Boundary terms in a cluster bound for the periodic Anderson model on the dimerized chain at n = 1

Spin-½ electrons move on an infinite one-dimensional lattice with sites A and B in each cell. Each site i also has a second orbital, labelled i′. Each cell's bonds, with the far end's cell offset in brackets, are of two types:
  α (strong): A–B, with t = 1
  β (weak): B–A(1), with t = 0.7
Each site has two bonds.

  H = −Σ_bonds t T_ij + Σ_sites [U₂ d_i′ − v T_ii′],

with T_ij = Σ_σ (c†_iσ c_jσ + h.c.), n_i = n_i↑ + n_i↓ and d_i = n_i↑ n_i↓. Here U₂ = 2 and v = 0.75. There is n = 1 electron per site, and e is the ground-state energy per site.

Take the cluster A0 B0 A1, with sites numbered 1 to 3 in that order. Sites are named by position, so B1 is site B of cell 1. Which equalities between the means of equivalent operators raise its lower bound on e most, starting from equal weights?

Bounds are rounded outwards (lower ones down, upper ones up). Gaps and percentages come from the printed numbers.

Averaging a ground state over the lattice's symmetries keeps its energy and gives equivalent terms equal means. All sites are equivalent. So if a cluster operator h has the same total coefficient, for each type of term, as one cell of H − μ Σ (n_i + n_i′), then 2e − 2μ = ⟨h⟩, which is at least the lowest level λ of h over all sectors of particle number and Sᶻ. Each bound has its own best μ, and a cluster's means refer to a mixture of the lowest states of h with the right density. The cluster has the bonds α 12, β 23. Equal weights give
  h = −0.5(T_11′ + T_22′ + T_33′) − T_12 − 0.7 T_23 + (4/3)(d_1′ + d_2′ + d_3′) − μ[(2/3)(n_1 + n_1′ + n_2 + n_2′ + n_3 + n_3′)],
and e ≥ −1.6424 at μ ≈ −0.61. The largest sector has 400 states. Some of the means that should agree are (uncertified)
  T_11′ 0.725, T_22′ 0.623, T_33′ 0.865;
  n_1 0.768, n_2 0.899, n_3 0.633;
  n_1′ 0.224, n_2′ 0.109, n_3′ 0.367.

Upper bounds come from trial states. Uncorrelated sites, filled at random so as to minimize just the on-site terms, have energy −0.75. A Hartree–Fock state with no appreciable local spins and about equal densities on all sites gives e ≤ −1.5013. Matrix-product states of bond dimension 16, 40 and 100 give e ≤ −1.5037, −1.5081 and −1.5083. A gap is the distance from a lower bound to −1.5083, relative to the energy −0.75 + 1.5083 = 0.7583 gained over the uncorrelated sites.

If operators F and G are equivalent in the lattice, a multiple of F − G may be added to h, and the best one forces ⟨F⟩ = ⟨G⟩. We write X_ij = Σ_σ (c†_iσ c_jσ + h.c.) n_i,−σ, Y_ij = Σ_σ (c†_iσ c_jσ + h.c.)(n_i,−σ − n_j,−σ)² and R_kij = c†_k↑ c†_k↓ (c_i↓ c_j↑ + c_j↓ c_i↑) + h.c. For the five types of operator whose means disagree most, among simple ones on up to three orbitals, imposing just the most violated relation gives
  n_2 T_33′ − n_3 T_22′, with mean 0.388: e ≥ −1.6148;
  n_2 − n_3, with mean 0.266: e ≥ −1.6283;
  n_2 n_3′ − n_2′ n_3, with mean 0.263: e ≥ −1.6137;
  n_3′ − n_2′, with mean 0.258: e ≥ −1.6225;
  T_33′ − T_22′, with mean 0.242: e ≥ −1.6361.
Each step below makes such trials and keeps the best, reoptimizing all coefficients. An arrow is a translation, and ~ another symmetry.
step | F | G | their sites | ⟨F⟩, ⟨G⟩ before | both after | lower bound | its rise as a share of the starting gap
1 | n_2 n_3′ | n_2′ n_3 | B0 A1 ~ B0 A1 | 0.317, 0.054 | 0.134 | −1.6137 | 21%
2 | n_2 T_11′ | n_1 T_22′ | B0 A0 ~ A0 B0 | 0.542, 0.354 | 0.427 | −1.6067 | 5.2%
3 | X_22′ | X_33′ | B0 ~ A1 | 0.325, 0.177 | 0.303 | −1.6037 | 2.2%
4 | X_12′ | X_21′ | A0 B0 ~ B0 A0 | 0.278, 0.171 | 0.202 | −1.6012 | 1.9%
5 | n_2 T_33′ | n_3 T_22′ | B0 A1 ~ A1 B0 | 0.557, 0.432 | 0.504 | −1.5980 | 2.4%
6 | T_2′3 | T_23′ | B0 A1 ~ B0 A1 | 0.548, 0.295 | 0.332 | −1.5927 | 4.0%
7 | n_2 T_12′ | n_1 T_1′2 | B0 A0 ~ A0 B0 | 0.302, 0.151 | 0.217 | −1.5870 | 4.3%
8 | T_33′ | T_22′ | A1 ~ B0 | 0.791, 0.715 | 0.745 | −1.5851 | 1.4%
9 | n_2 | n_3 | B0 ~ A1 | 0.862, 0.725 | 0.819 | −1.5756 | 7.1%
10 | T_12′ | T_1′2 | A0 B0 ~ A0 B0 | 0.623, 0.579 | 0.598 | −1.5744 | 0.9%
11 | R_211′ | R_122′ | B0 A0 ~ A0 B0 | 0.223, 0.184 | 0.201 | −1.5729 | 1.1%
12 | Y_11′ | Y_33′ | A0 → A1 | 0.393, 0.317 | 0.334 | −1.5721 | 0.6%
13 | n_2′ | n_3′ | B0 ~ A1 | 0.200, 0.178 | 0.181 | −1.5711 | 0.7%
14 | d_2 | d_1 | B0 ~ A0 | 0.172, 0.149 | 0.168 | −1.5699 | 0.9%
15 | T_11′ | T_22′ | A0 ~ B0 | 0.761, 0.736 | 0.746 | −1.5692 | 0.5%

At step 7 the largest mismatch, 0.166 between T_33′ and T_11′, would have gained 0.0027, against 0.0057 for the one kept. Steps 1, 2, 3, 4, 5, 6, 7, 10, 11, 12 and 14 bring in operators that h did not contain. Rounded to three decimals, the final certificate, at μ = −0.553, adds to h
  −0.009(n_2 n_3′ − n_2′ n_3) + 0.105(n_2 T_11′ − n_1 T_22′) − 0.074(X_22′ − X_33′) − 0.046(X_12′ − X_21′) − 0.01(n_2 T_33′ − n_3 T_22′) + 0.249(T_2′3 − T_23′) + 0.129(n_2 T_12′ − n_1 T_1′2) + 0.457(T_33′ − T_22′) + 0.355(n_2 − n_3) + 0.258(T_12′ − T_1′2) + 0.066(R_211′ − R_122′) + 0.073(Y_11′ − Y_33′) + 0.276(n_2′ − n_3′) + 0.26(d_2 − d_1) + 0.109(T_11′ − T_22′).
With 0, 1, 2, … electrons the lowest levels are about 0.00, −1.04, −2.033, −2.033, −2.033, −2.033, −1.91, −1.60, −1.02, 0.39, 2.11, 5.06, 8.42. The proved minimum gives e ≥ [−2.0333 − 0.553 × 2]/2 ≥ −1.5697. A separate certificate, not shown, has less rounded coefficients, and its own minimum over all particle numbers gives −1.5692.

Optimizing the weights of H's terms imposes 8 relations and gives −1.6023. Whole families (on any orbitals, primed or not), with S_i the spin at i, P_ij = c†_i↑ c†_i↓ c_j↓ c_j↑ + h.c. and S_ij = ½ c†_i σ c_j + h.c. (σ being the Pauli matrices), add to that:
family | more relations | lower bound | share of that gap closed
+ T_ij | 2 | −1.5681 | 36%
+ n_k T_ij | 12 | −1.5781 | 26%
+ S_k·S_ij | 12 | −1.5854 | 18%
+ R_kij | 12 | −1.5894 | 14%
+ d_k T_ij | 12 | −1.5900 | 13%
+ Y_ij | 4 | −1.5908 | 12%
+ X_ij | 12 | −1.5916 | 11%
+ S_i·S_j | 4 | −1.5943 | 8.5%
+ n_k S_i·S_j | 12 | −1.5967 | 6.0%
+ n_i d_j | 12 | −1.5989 | 3.6%
+ n_i n_j | 4 | −1.5993 | 3.2%
+ d_i | 2 | −1.5999 | 2.6%
+ n_k n_i n_j | 4 | −1.6001 | 2.3%
+ P_ij | 4 | −1.6012 | 1.2%
+ the families on up to two orbitals together | 48 | −1.5673 | 37%
+ the families on up to three orbitals together | 124 | −1.5672 | 37%
The first eight families' largest mismatches at the optimized weights are T_2′3 0.486 against T_23′ 0.271; n_2 T_2′3 0.196 against n_3 T_23′ 0.019; S_2·S_33′ −0.054 against S_3·S_22′ −0.104; R_322′ 0.132 against R_233′ 0.072; d_2 T_33′ 0.089 against d_3 T_22′ 0.033; Y_22′ 0.342 against Y_33′ 0.197; X_22′ 0.306 against X_33′ 0.173; S_3·S_3′ −0.023 against S_2·S_2′ −0.056.
The families d_k S_i·S_j and d_i d_j, with 16 relations in all, gain next to nothing alone and have no row. The last row took 2 s from a warm start, and the 15 chosen relations reach 97% of its gain over their starting point.

The gap 0.0589 of the best bound splits among the terms of H by the difference of their uncertified means:
term | coefficient per site | mean in the bound | in the best trial state | part of the gap
d_i′ | 2 | 0.0030 | 0.0037 | 0.0014
T_ii′ | −0.75 | 0.7461 | 0.7662 | −0.0151
T_ij on α bonds | −0.5 | 1.3604 | 1.3902 | −0.0149
T_ij on β bonds | −0.35 | 0.9526 | 0.7029 | 0.0874
These approximate parts add up to 0.0588.

Result: −1.5672 ≤ e ≤ −1.5083, a gap of 7.8%. The lower bound comes from adding the families on up to three orbitals together, by a separate certificate that is not shown.